Handy–Bessis bounds for the asymmetric double well 2x⁸ + x⁷ − 10x⁶ − 0.1x

A particle on the whole line has H = p² + V, with V = 2x⁸ + x⁷ − 10x⁶ − 0.1x and ħ = 2m = 1. V has a local minimum of −287 at x ≈ −2.17; a local minimum of −61.4 at x ≈ 1.73; a local maximum of 0.0231 at x ≈ −0.278. Bound the lowest level, E₀.

Bounds, including derived ones, are rounded outwards (lower ones down, upper ones up). Widths come from the printed numbers.

The lowest state has no node, so μₜ = ∫xᵗψ dx are the moments of a positive measure. For a test function h, (H − E)h = R with
  R = −h″ + (2x⁸ + x⁷ − 10x⁶ − 0.1x − E)h.
At E = E₀, ∫Rψ dx = 0. Taking h = xᵗ gives
  2μₜ₊₈ + μₜ₊₇ − 10μₜ₊₆ − 0.1μₜ₊₁ − Eμₜ − t(t − 1)μₜ₋₂ = 0
With μ₀ = 1, in terms of E, μ₁, μ₂, μ₃, μ₄, μ₆ and μ₇,
  μ₈ = 0.5E + 0.05μ₁ + 5μ₆ − 0.5μ₇
  μ₉ = −0.25E − 0.025μ₁ + 0.5Eμ₁ + 0.05μ₂ − 2.5μ₆ + 5.25μ₇
  μ₁₀ = (80 + 210E + 21μ₁ − 20Eμ₁ − 2μ₂ + 40Eμ₂ + 4μ₃ + 2100μ₆ − 410μ₇)/80
  μ₁₁ = (−80 − 410E + 439μ₁ + 420Eμ₁ + 42μ₂ − 40Eμ₂ − 4μ₃ + 80Eμ₃ + 8μ₄ − 4100μ₆ + 4610μ₇)/160

Their Hankel matrix must be positive. For instance,
  μ₆μ₈ − μ₇² = 0.5Eμ₆ + 0.05μ₁μ₆ + 5μ₆² − 0.5μ₆μ₇ − μ₇² ≥ 0
Where that fails, some h has R > 0, which the integral above forbids at E₀. At E = −270,
  h = x⁴ + 8.6x³ + 27.5x² + 38.76x + 20.343
  h″ = 12x² + 51.6x + 55
  R = 2x¹² + 18.2x¹¹ + 53.6x¹⁰ + 19.02x⁹ − 195.554x⁸ − 367.257x⁷ − 203.43x⁶ − 0.1x⁵ + 269.14x⁴ + 2319.25x³ + 7409.124x² + 10411.5657x + 5437.61
R is positive, with minimum 0.040 at x ≈ −2.17. As h > 0 too, the local energy E + R/h exceeds E, and E₀ > −270 (Barta).
At E = −210,
  h = x⁶ + 13x⁵ + 69.8x⁴ + 198.13x³ + 313.65x² + 262.673x + 90.982
  h″ = 30x⁴ + 260x³ + 837.6x² + 1188.78x + 627.3
  R = 2x¹⁴ + 27x¹³ + 142.6x¹² + 336.06x¹¹ + 127.43x¹⁰ − 1142.304x⁹ − 2691.863x⁸ − 2535.848x⁷ − 701.12x⁶ + 2723.02x⁵ + 14608.187x⁴ + 41315.935x³ + 65002.6327x² + 53963.4518x + 18478.92
R is positive, with minimum 0.0069 at x ≈ −1.94. Here h changes sign at x ≈ −2.40 and −1.89. Kept only where h < 0, so that hR < 0, the test function is a trial state of energy below E, so E₀ < −210.
The table has the best bounds found as more moments are used, each with an exactly checked h. Diagonalization guides the search for E. The interval's width is relative to the first excitation energy, E₁ − E₀ ≈ 70.0.

moments up to | matrix size | E₀ | width | seconds
x⁸ | 5 | ≥ −288 | — | 0.02
x¹⁰ | 6 | ≥ −288 | — | 0.03
x¹² | 7 | ≥ −265 | — | 0.04
x¹⁴ | 8 | [−263, −223] | 0.57 | 0.06
x¹⁶ | 9 | [−257, −240] | 0.24 | 0.07
x²⁰ | 11 | [−251.7, −248.4] | 0.047 | 0.1
x²⁴ | 13 | [−249.81, −249.07] | 0.011 | 0.1
x²⁸ | 15 | [−249.63, −249.45] | 0.0026 | 0.2
x³² | 17 | [−249.571, −249.528] | 6.1×10⁻⁴ | 0.4
x⁴⁰ | 21 | [−249.5452, −249.5422] | 4.3×10⁻⁵ | 0.7

Any positive factor may multiply both the measure and the test function, which changes the recursion. With moments up to x²⁰, and factors scaled to the diagonalized state's size:

factor | E₀ | width
exp(−0.02x²) | [−251.7, −248.4] | 0.047
exp(−0.06x²) | [−251.7, −248.3] | 0.049
exp(−0.14x²) | [−251.6, −248.1] | 0.050
exp(−0.002x⁴) | [−251.6, −248.4] | 0.046
exp(−0.006x⁴) | [−251.6, −248.4] | 0.046
exp(−0.015x⁴) | [−251.4, −248.3] | 0.044

With the factor exp(−0.015x⁴),
  R = −h″ + 0.12x³h′ + (2x⁸ + x⁷ − 10.0036x⁶ + 0.18x² − 0.1x − E)h
  2μₜ₊₈ + μₜ₊₇ − 10.0036μₜ₊₆ + 0.06(2t + 3)μₜ₊₂ − 0.1μₜ₊₁ − Eμₜ − t(t − 1)μₜ₋₂ = 0
At E = −265,
  h = x⁶ + 10x⁵ + 44x⁴ + 115.5x³ + 196.8x² + 200.98x + 90.846
  h′ = 6x⁵ + 50x⁴ + 176x³ + 346.5x² + 393.6x + 200.98
  h″ = 30x⁴ + 200x³ + 528x² + 693x + 393.6
  R = 2x¹⁴ + 21x¹³ + 87.9964x¹² + 174.964x¹¹ + 68.9416x¹⁰ − 556.6558x⁹ − 1585.13648x⁸ − 1911.977528x⁷ − 615.7470456x⁶ + 2707.97x⁵ + 11701.106x⁴ + 30448.114x³ + 51620.25428x² + 52557.6154x + 23680.59
R is positive, with minimum 0.027 at x ≈ −2.17. Also h > 0, so E₀ > −265.
At E = −240,
  h = x⁸ + 15x⁷ + 97.4x⁶ + 357.6x⁵ + 812.14x⁴ + 1168.94x³ + 1042.29x² + 527.176x + 116.06955
  h′ = 8x⁷ + 105x⁶ + 584.4x⁵ + 1788x⁴ + 3248.56x³ + 3506.82x² + 2084.58x + 527.176
  h″ = 56x⁶ + 630x⁵ + 2922x⁴ + 7152x³ + 9745.68x² + 7013.64x + 2084.58
  R = 2x¹⁶ + 31x¹⁵ + 199.7964x¹⁴ + 662.546x¹³ + 1007.52936x¹² − 427.26736x¹¹ − 4869.663704x¹⁰ − 9581.766184x⁹ − 9341.177144x⁸ − 1288.4002836x⁷ + 22659.13904962x⁶ + 85744.0136x⁵ + 192312.4678x⁴ + 273447.5238x³ + 240372.094919x² + 119496.993045x + 25772.112
R is positive, with minimum 0.0013 at x ≈ −2.29. Here h changes sign at x ≈ −2.43 and −1.82, so E₀ < −240.

moments up to | E₀ with this factor | width | seconds
x⁸ | ≥ −287 | — | 0.02
x¹⁰ | [−287, 2] | 4.1 | 0.05
x¹² | [−266, 2] | 3.8 | 0.06
x¹⁴ | [−261, −217] | 0.63 | 0.06
x¹⁶ | [−257, −243] | 0.20 | 0.07
x²⁰ | [−251.4, −248.3] | 0.044 | 0.1
x²⁴ | [−249.74, −249.06] | 0.0097 | 0.2
x²⁸ | [−249.64, −249.48] | 0.0023 | 0.3
x³² | [−249.563, −249.525] | 5.4×10⁻⁴ | 0.4
x⁴⁰ | [−249.5448, −249.5422] | 3.7×10⁻⁵ | 0.7

E₀ is concave in the coefficient of x in V, with slope ⟨x⟩. The same method gives E₀ ≥ −249.4808 at −0.13 and E₀ ≥ −249.6088 at −0.07. The chords to E₀ ≤ −249.5422 at −0.1 put ⟨x⟩ in [−2.22, −2.04], and diagonalization gives −2.13.

Let E* be the lowest level for V = 2x⁸ + x⁷ − 5x⁶ − 0.1x. With test functions exp(−0.015x⁴) h,
  R = −h″ + 0.12x³h′ + (2x⁸ + x⁷ − 5.0036x⁶ + 0.18x² − 0.1x − E)h
  2μₜ₊₈ + μₜ₊₇ − 5.0036μₜ₊₆ + 0.06(2t + 3)μₜ₊₂ − 0.1μₜ₊₁ − Eμₜ − t(t − 1)μₜ₋₂ = 0
  μ₈ = (2500E + 250μ₁ − 450μ₂ + 12509μ₆ − 2500μ₇)/5000
  μ₉ = (−2500E − 250μ₁ + 5000Eμ₁ + 950μ₂ − 1500μ₃ − 12509μ₆ + 27518μ₇)/10000
At E = −20,
  h = x⁴ + 6x³ + 12.7x² + 11.3x + 3.88
  h′ = 4x³ + 18x² + 25.4x + 11.3
  h″ = 12x² + 36x + 25.4
  R = 2x¹² + 13x¹¹ + 26.3964x¹⁰ + 5.2784x⁹ − 44.48572x⁸ − 52.66068x⁷ − 18.753968x⁶ + 3.14x⁵ + 24.734x⁴ + 122.12x³ + 241.5684x² + 189.612x + 52.2
R is positive, with minimum 0.041 at x ≈ −1.62. Also h > 0, so E* > −20.
At E = 20,
  h = x⁴ − 40x³ + 600x² + 340x − 1850
  h′ = 4x³ − 120x² + 1200x + 340
  h″ = 12x² − 240x + 1200
  R = 2x¹² − 79x¹¹ + 1154.9964x¹⁰ + 1480.144x⁹ − 6362.16x⁸ − 3551.224x⁷ + 9257.32x⁶ − 21.7x⁵ + 236x⁴ + 842x³ − 12379x² − 6375x + 35800
R is positive, with minimum 17 at x ≈ 1.56. Here h changes sign at x ≈ −1.92 and 1.56, so E* < 20.
Moments up to x⁴⁰ put E* in [−11.2903, −11.2862], and E* − E₀ in [238.2519, 238.2586].